Relaxation rate of a facilitated spin chain

In equilibrium the sites of an infinite chain independently hold 0 or 1, with probabilities 1/2 and 1/2. Site i is redrawn at rate 1 if at least one of the sets {i + 3}, {i − 1, i + 1} and {i + 1, i + 2} holds only 1's, and is frozen otherwise. Bound the generator's gap Δ.

All bounds are rounded outwards (lower ones down, upper ones up).

Minus the generator is H = Σhᵢ, where hᵢ = g(1 − average over site i), and the rate g depends on the context, which is written with a dot for that site. A site with 111 on its right is always mobile, so that string can spread to free any site, and only constants are invariant.

On 2 free sites (in parentheses) between fixed ones, the nonzero blocks of H are
0(00,01)001 (and 6 more with this spectrum): [[1,−1], [−1,1]]/2, eigenvalues 0, 1
0(00,01,10,11)011 (and 5 more with this spectrum): [[2,−1,−1,0], [−1,2,0,−1], [−1,0,2,−1], [0,−1,−1,2]]/2, eigenvalues 0, 1 (×2), 2
0(00,01,10,11)101 (and 2 more with this spectrum): [[1,−1,0,0], [−1,2,0,−1], [0,0,1,−1], [0,−1,−1,2]]/2, characteristic polynomial x(x − 1)(2x² − 4x + 1), eigenvalues 0, (2 − √2)/2, 1, (2 + √2)/2
0(01,10,11)100 (and 1 more with this spectrum): [[1,0,−1], [0,1,−1], [−1,−1,2]]/2, eigenvalues 0, 1/2, 3/2

On 3 free sites, the slowest blocks of H are
0(000,001,010,011,100,101,110,111)011: [[2,−1,−1,0,0,0,0,0], [−1,2,0,−1,0,0,0,0], [−1,0,2,−1,0,0,0,0], [0,−1,−1,3,0,0,0,−1], [0,0,0,0,2,−1,−1,0], [0,0,0,0,−1,2,0,−1], [0,0,0,0,−1,0,2,−1], [0,0,0,−1,0,−1,−1,3]]/2, characteristic polynomial x(x − 1)³(x − 2)(2x³ − 8x² + 8x − 1), eigenvalues 0, 0.145, 1 (×3), 1.40, 2, …
0(010,011,100,101,110,111)001: [[1,−1,0,0,0,0], [−1,2,0,0,0,−1], [0,0,1,−1,0,0], [0,0,−1,2,0,−1], [0,0,0,0,1,−1], [0,−1,0,−1,−1,3]]/2, characteristic polynomial x(x − 1)(4x² − 6x + 1)(4x² − 10x + 3), eigenvalues 0, (3 − √5)/4, (5 − √13)/4, 1, (3 + √5)/4, …
1(010,011,100,101,110,111)001: [[2,−1,0,0,−1,0], [−1,2,0,0,0,−1], [0,0,1,−1,0,0], [0,0,−1,2,0,−1], [−1,0,0,0,2,−1], [0,−1,0,−1,−1,3]]/2, characteristic polynomial x(x − 1)²(2x − 3)(2x² − 5x + 1), eigenvalues 0, (5 − √17)/4, 1 (×2), 3/2, (5 + √17)/4

Upper bounds. A test function Σₓe^(ikx)uₓ gives Δ ≤ f/S, its Dirichlet form over its variance, per site. Below, [w] is 1 where the string w occurs and 0 elsewhere. For u = [000000] at k = 0, f sums probability × rate × |change|² over one direction of each move that contributes: 00000(1→0)001 1/512 × 1/2 × 9; 00000(1→0)011 1/512 × 1/2 × 4; 00000(1→0)101 1/512 × 1/2 × 1; 00000(1→0)11 1/256 × 1/2 × 1; 10000(1→0)001 1/512 × 1/2 × 4; 10000(1→0)011 1/512 × 1/2 × 1; 1000(1→0)001 1/256 × 1/2 × 1. S is the Fourier sum of the covariances at all distances. The best few distinct bounds from each length of string, with k the best multiple of π/2 or π/3 for each u:
u | mean | covariance at distance 0, 1, … | k | S | f | Δ ≤
[0] | 1/2 | 1/4 | 0 | 1/4 | 11/64 | 11/16
[00] | 1/4 | 3/16, 1/16 | 0 | 5/16 | 13/64 | 13/20
[10] | 1/4 | 3/16, −1/16 | π | 5/16 | 7/32 | 7/10
[000] | 1/8 | 7/64, 3/64, 1/64 | 0 | 15/64 | 23/128 | 23/30
[100] | 1/8 | 7/64, −1/64, −1/64 | π/2 | 9/64 | 15/128 | 5/6
[0000] | 1/16 | 15/256, 7/256, 3/256, 1/256 | 0 | 37/256 | 23/256 | 23/37
[00000] | 1/32 | 31/1024, 15/1024, 7/1024, 3/1024, … | 0 | 83/1024 | 23/512 | 46/83
[000000] | 1/64 | 63/4096, 31/4096, 15/4096, 7/4096, … | 0 | 177/4096 | 23/1024 | 92/177
Optimizing u on 2, 3, 7, 9 sites (2, 4, 64, 256 parameters, 0.5 s) gives Δ ≤ 0.617, 0.611, 0.243, 0.217 at k = 0.

Lower bounds. Let εₘ be the least nonzero level of m consecutive terms with the worst fixed boundary. Terms more than 3 apart commute, so their products are ≥ 0, and ‖h‖ ≤ 1. Squaring the block and adding its translates, as Knabe did, then gives Δ ≥ (mεₘ − 3²)/(m − 3), which no length below makes positive. More flexibly, a semidefinite program makes Σᵢⱼhᵢhⱼ/(m − |i − j|) − γΣhᵢ/m + Y⊗1 − 1⊗Y ≥ 0 on the block, where Y acts on the excited states of m − 1 terms, within each class of strings that they connect. Over all translates Y cancels and only distant products are missing, so H² ≥ γH and Δ ≥ γ.
m | largest matrix | εₘ ≥ | that boundary | unknowns in Y | γ | seconds
4 | 16 | 0.1909 | 0…010 | 315 | fails (≈ −0.41) | 0.1
5 | 32 | 0.1453 | 1…001 | 1371 | fails (≈ −0.41) | 0.9
6 | 64 | 0.1179 | 0…001 | – | not run | 0.07
7 | 128 | 0.1179 | 0…010 | – | not run | 0.2
8 | 256 | 0.1002 | 1…001 | – | not run | 0.6

So Δ ≤ 0.217, and none of these lower bounds is positive.